A moment bootstrap for the attractive Hubbard model on the honeycomb lattice at n = 5/8

Spin-½ electrons move on an infinite two-dimensional lattice with sites A and B in each cell. Each cell's bonds, with the far end's cell offset in brackets, are A–B, B–A(1,0), B–A(0,1). Each site has three bonds.

  H = −Σ_bonds t T_ij + Σ_sites U d_i,

with T_ij = Σ_σ (c†_iσ c_jσ + h.c.), n_i = n_i↑ + n_i↓ and d_i = n_i↑ n_i↓. Here t = 1 and U = −6. There are n = 5/8 electrons per site, or 5/4 per cell, and e is the ground-state energy per site. Which families of operators raise the lower bound on e most?

Bounds on e are rounded outwards (lower ones down, upper ones up). Gaps and percentages come from the rounded bounds.

For any operators O_a, the matrix ⟨O_a† O_b⟩ is positive semidefinite. The expectation values (moments) of a ground state averaged over the symmetries of H obey this. So the least energy of all symmetric moments that do, and that have the given density, is a lower bound, which a sum of squares certifies. Sites are named by position, so B10 is site B of cell (1,0). The equation of motion
  [c↑(A11), H] = −[c↑(B01) + c↑(B10) + c↑(B11)] − 6 n↓(A11) c↑(A11)
suggests which O to try.

Positive density matrices on single bonds, kept throughout, give e ≥ −3.0339. At that optimum the amplitudes g = ⟨c†_i↑ c_j↑⟩ around a site have Σg² = 3 × 0.2795² ≈ 0.234, above Pauli's limit ⟨n↑⟩(1 − ⟨n↑⟩) = 0.313 × 0.687 ≈ 0.215. Operators are taken from windows: those of radius 0 to 3, counted in bonds, around the sites A00 B00 hold 2, 6, 14 and 24 sites. Taking as O every c_i and c†_i in the largest window gives −2.9126. That optimum has Σg² = 3 × 0.2165² ≈ 0.141. The site is empty, spin up, spin down or doubly occupied with probabilities 0.644, 0.0435, 0.0435 and 0.269, for which Cauchy–Schwarz allows 0.0435(√0.644 + √0.269)² ≈ 0.076, so no state has these moments. Adding b_iσ = (2n_i,−σ − 1)c_iσ gives −2.4658. With windows of radius 0, 1, 2 and 3 this bound is −3.0339, −2.4922, −2.4711 and −2.4658.

Upper bounds come from trial states. Uncorrelated sites, filled at random so as to minimize just the on-site terms, have energy −1.875. A BCS state (on-site pair amplitudes up to 0.40) gives e ≤ −2.2787. Separate strips holding 11/12 of the bonds, in matrix-product states of bond dimension 120, give e ≤ −2.2951. A gap is the distance from a lower bound to −2.2951, relative to the energy −1.875 + 2.2951 = 0.4201 gained over the uncorrelated sites.

Each round now tries every remaining family and keeps the best. One-site operators fill the window of radius 3, and the others that of radius 2, which has 15 bonds. Here a pair i, j is a bond; a triple i, j, k is any three connected sites; l is two bonds from i; ñ_i = n_i − 1; S is the spin. Adjoints and all spin components are included. The 4-site ρ is the density matrix of the sites A00 B00 A01 A10. A ground state also has ⟨[H, O]⟩ = 0, which is tried for number-conserving O of low degree whose equation needs no new moments. Trials above a size limit were skipped. Each entry is the rise of the rounded lower bound, in percent of the distance 0.1707 from −2.4658 to the upper bound, and 0 stands for anything under 0.05.
family | new moments at first | round 1 | round 2 | round 3 | round 4 | round 5 | round 6
{n_i, n_i², S_i, c†_i c_j} | 143 | 0 | 0.4 | 0 | 0 | 0 | 0
{c_i c_i, c_i c_j} | 50 | 0 | 0 | 0.5 | 0 | 0 | 0
ñ_i c_j | 90 | 28.0 | kept | kept | kept | kept | kept
S_i c_j | 120 | 21.4 | 5.4 | 3.3 | 2.5 | kept | kept
c†_i c_j c_j | 90 | 11.0 | 10.3 | kept | kept | kept | kept
S_i S_j | 32 | 0 | 0 | 0 | 0 | 0 | 0
ñ_i ñ_j | 12 | 0 | 0 | 0 | 0 | 0 | 0
c†_i c_j c_k | 995 | 5.3 | 5.0 | not tried | not tried | not tried | not tried
ñ_i ñ_j c_k | 390 | 0 | 1.1 | 1.8 | 1.2 | not tried | not tried
ñ_i c_l | 190 | 7.7 | 1.8 | 3.7 | kept | kept | kept
4-site ρ | 195 | 16.3 | 1.5 | 2.3 | 1.4 | 2.7 | kept
⟨[H, O]⟩ = 0 | 0 | 0 | 0.1 | 0 | 0 | 1.2 | 0.9
Once c†_i c_j c_j is in, the gain from ñ_i c_l grows from 1.8% to 3.7%. Most of what S_i c_j offered in round 1 is also supplied by ñ_i c_j. Most of what 4-site ρ offered in round 1 is also supplied by ñ_i c_j.

In the ladder each row adds to those above it. The last columns are some uncertified means at one optimum. Sums and limits use their unrounded values.
added | moments | largest matrix | seconds for this solve alone | lower bound | gap | d_i | T_ij | S_i·S_j | Σg² | its Cauchy–Schwarz limit
bonds only | 10 | 4 | <0.1 | −3.0339 | 176% | 0.226 | 1.118 | −0.130 | 0.234 | 0.135
c_i | 24 | 24 | <0.1 | −2.9126 | 147% | 0.269 | 0.866 | −0.065 | 0.141 | 0.076
b_i | 54 | 48 | <0.1 | −2.4658 | 41% | 0.249 | 0.649 | −0.032 | 0.079 | 0.106
ñ_i c_j | 144 | 78 | 0.3 | −2.4180 | 29% | 0.245 | 0.631 | −0.039 | 0.075 | 0.111
c†_i c_j c_j | 278 | 108 | 0.9 | −2.4005 | 25% | 0.245 | 0.619 | −0.034 | 0.072 | 0.111
ñ_i c_l | 617 | 156 | 3 | −2.3942 | 24% | 0.245 | 0.618 | −0.034 | 0.072 | 0.111
S_i c_j | 901 | 186 | 7 | −2.3900 | 23% | 0.245 | 0.613 | −0.028 | 0.070 | 0.111
4-site ρ | 1060 | 186 | 8 | −2.3854 | 21% | 0.246 | 0.608 | −0.029 | 0.069 | 0.110
⟨[H, O]⟩ = 0 | 1060 | 186 | 9 | −2.3839 | 21% | 0.244 | 0.614 | −0.030 | 0.071 | 0.113
A spin with three neighbours has Σ_j S_i·S_j ≥ −1.25. In the row 'c_i', a site holds a spin with probability 0.087, which allows −0.109, yet the sum is −0.196. The later rows respect this to 0.01.

From the bound −2.3839 after round 6, leaving out c_i costs 0.0530; b_i costs 0.0296; c†_i c_j c_j costs 0.0179; ñ_i c_j costs 0.0081; S_i c_j costs 0.0078; 4-site ρ costs 0.0041; ñ_i c_l costs 0.0029; ⟨[H, O]⟩ = 0 costs 0.0015.

The gap 0.0888 of the best bound splits among the terms of H by the difference of their uncertified means:
term | coefficient per site | mean in the bound | in the best trial state | part of the gap
d_i | −6 | 0.24383 | 0.25709 | −0.0796
T_ij | −1.5 | 0.61390 | 0.50170 | 0.1683
These approximate parts add up to 0.0887.

Result: −2.3839 ≤ e ≤ −2.2951, a gap of 21%. The best mean-field energy found, −2.2787, is too high by 0.0164 to 0.1052.